Sums of squares for the gap of a qubit chain with a deformed, magnetized cluster state

On an infinite chain with the states |0⟩, |1⟩, Ω has amplitudes ⋯A(s₁)A(s₂)⋯, where
A(0) = [[0,0], [1,1]]
A(1) = [[3,−1], [0,0]]
In H = Σhᵢ, each h = 2P₁ + 3P₂ + P₃ + 2P₄ acts on 3 adjacent sites. The P's project on the spans of these orthogonal vectors (squared norms in brackets):
P₁: φ₁ = |000⟩ + |010⟩ (2)
P₂: φ₂ = 3|001⟩ − |011⟩ (10)
P₃: φ₃ = 3|100⟩ − |110⟩ (10)
P₄: φ₄ = 9|101⟩ + |111⟩ (82)
Bound the bulk gap Δ.

All bounds are rounded outwards (lower ones down, upper ones up). The percentage width comes from the printed bounds, as does the percentage after “at least”, which is rounded down.

The entries of A(s₁)A(s₂)A(s₃) give the 3-site states that occur in Ω:
(1,1): −|100⟩ − 3|101⟩ − 3|110⟩ + 27|111⟩
(1,2): −|100⟩ + |101⟩ − 3|110⟩ − 9|111⟩
(2,1): |000⟩ + 3|001⟩ − |010⟩ + 9|011⟩
(2,2): |000⟩ − |001⟩ − |010⟩ − 3|011⟩
They span 4 of 8 dimensions. Products of length 2 span all 2×2 matrices and 3 sites have exactly 4 zero-energy states. So on any longer stretch those differ only by their end indices, and Ω is the infinite chain's only one.

The transfer map E(X) = ΣA(s)XA(s)ᵀ is [[9,−3,−3,1], [0,0,0,0], [0,0,0,0], [1,1,1,1]] on X₁₁,X₁₂,X₂₁,X₂₂. From x²(x² − 10x + 8) = 0 its top eigenvalue is λ = 5 + √17, with left eigenvector L = [[1,−0.3153], [−0.3153,0.1231]] and right R = diag(1, 0.1231). The next in modulus is 0.877, so the correlation length is 0.427.

Upper bound. Superpose, with phases zˣ = e^(ikx), the states in which site x has B in place of A, where B(0) = e₂₁ + e₂₂, B(1) = 0 in matrix units eᵢⱼ. A term of H feels only the copies with B under it, and each φ contributes (from unrounded λ, L and R, here and below):
φ | N = ⟨φ|BAA + zABA + z²AAB⟩ | weight × tr(N†LNR)/‖φ‖²
φ₁ | ze₂₁ + ze₂₂ | 0.13826
φ₂ | 9ze₂₁ − 3ze₂₂ | 3.0324
φ₃ | −3ze₁₁ − 3ze₁₂ | 1.0108
φ₄ | −27ze₁₁ + 9ze₁₂ | 18.024
The sum 22.21, over λ³tr(LR) = 770.8, is the energy per site: 0.02881 at k = 0. Less their component 0.0149 along Ω, copies 0,1,2,3 sites apart overlap by 0.0147, 0.00141, 0.000136, 0.0000131, and the Fourier sum of all overlaps is the squared norm per site, 0.01783. So Δ ≤ 1.62. The single mode Σₓe^(ikx)(Oₓ − ⟨O⟩)Ω with O = |0⟩⟨0| and k = 0 gives 1.62. Optimizing B on 1, 2, 3, 4, 5, 6 sites (4, 8, 16, 32, 64, 128 parameters, 0.1 s) gives Δ ≤ 1.61076, 1.61051, 1.61050, 1.61050, 1.61050, 1.61050 at k = 0.

A short certificate, checked exactly, is M = 0.9{h₁,h₂} + 0.1{h₂,h₃} + {h₁,h₃} + ΣᵢΣ_P aᵢ(P) g(P) Pᵢ ≥ 0, where h = Σg(P) P:
P | g | a₁, a₂, a₃ | g − Σa
P₁ | 2 | −1.6, 2.35, −0.31 | 1.56
P₂ | 3 | 0.66, 0.85, −0.07 | 1.56
P₃ | 1 | −1, 0.28, 0.16 | 1.56
P₄ | 2 | 0.35, 0.05, 0.04 | 1.56
The anticommutators have total weight 1 at each distance up to 2, as in H², and farther terms commute and have products ≥ 0. So the translates of M add up to at most H² − 1.56H, and Δ ≥ 1.56.

Lower bounds. Let εₘ be the least nonzero level of m consecutive terms with open ends. Terms more than 2 apart commute, so their products are ≥ 0, and ‖h‖ ≤ 3. Squaring the block and adding its translates, as Knabe did, then gives Δ ≥ (mεₘ − 2² × 3)/(m − 2), which no length below makes positive. More flexibly, a semidefinite program makes Σᵢⱼhᵢhⱼ/(m − |i − j|) − γΣhᵢ/m + Y⊗1 − 1⊗Y ≥ 0 on the block, where Y acts on the excited states of m − 1 terms, within each class of strings that they connect. Over all translates Y cancels and only distant products are missing, so H² ≥ γH and Δ ≥ γ.
m | largest matrix | εₘ ≥ | unknowns in Y | γ | seconds
3 | 8 | 0.9499 | 24 | 1.583 | 0.03
4 | 16 | 0.9531 | 112 | 1.60967 | 0.03
5 | 32 | 0.9537 | 480 | 1.61046 | 0.1
6 | 64 | 0.9538 | – | not run | 0.01
7 | 128 | 0.9538 | – | not run | 0.04
8 | 256 | 0.9538 | – | not run | 0.2

What mattered at m = 5. Each version of that inequality is limited by a worst block state (uncertified), whose products at distance 0, 1, … add up to about the best γ, in units of its energy. With Y = 0 it has ≈0, <1, 2, 22, 76% of its energy on successive terms, whereas Y forces equal shares.
version | % of its energy in the leading parts of h | products by distance | γ
Y = 0 | P₃: 73, P₄: 15, P₁: 10, P₂: 2 | 1.294, −0.418, 0.003, ≈0, ≈0 | 0.879
no products beyond distance 2 | P₄: 76, P₂: 17, P₃: 6, P₁: 1 | 2.111, −0.523, 0.016 | 1.6037
full | P₄: 78, P₂: 16, P₃: 5, P₁: 1 | 2.104, −0.502, 0.008, 0.0004, ≈0 | 1.61046
The best trial state puts 1, 16, 5, 78% of its energy in P₁, P₂, P₃, P₄.

So 1.61046 ≤ Δ ≤ 1.61050, a width of 0.0025% of the upper bound. The level ε₈ ≤ 0.9539, with ≈0, ≈0, ≈0, ≈0, ≈0, 1, 14, 85% of its energy on successive terms, lies at least 40% below Δ: the ends put it inside the bulk gap. A ring of 14 sites has gap 1.61049 (uncertified).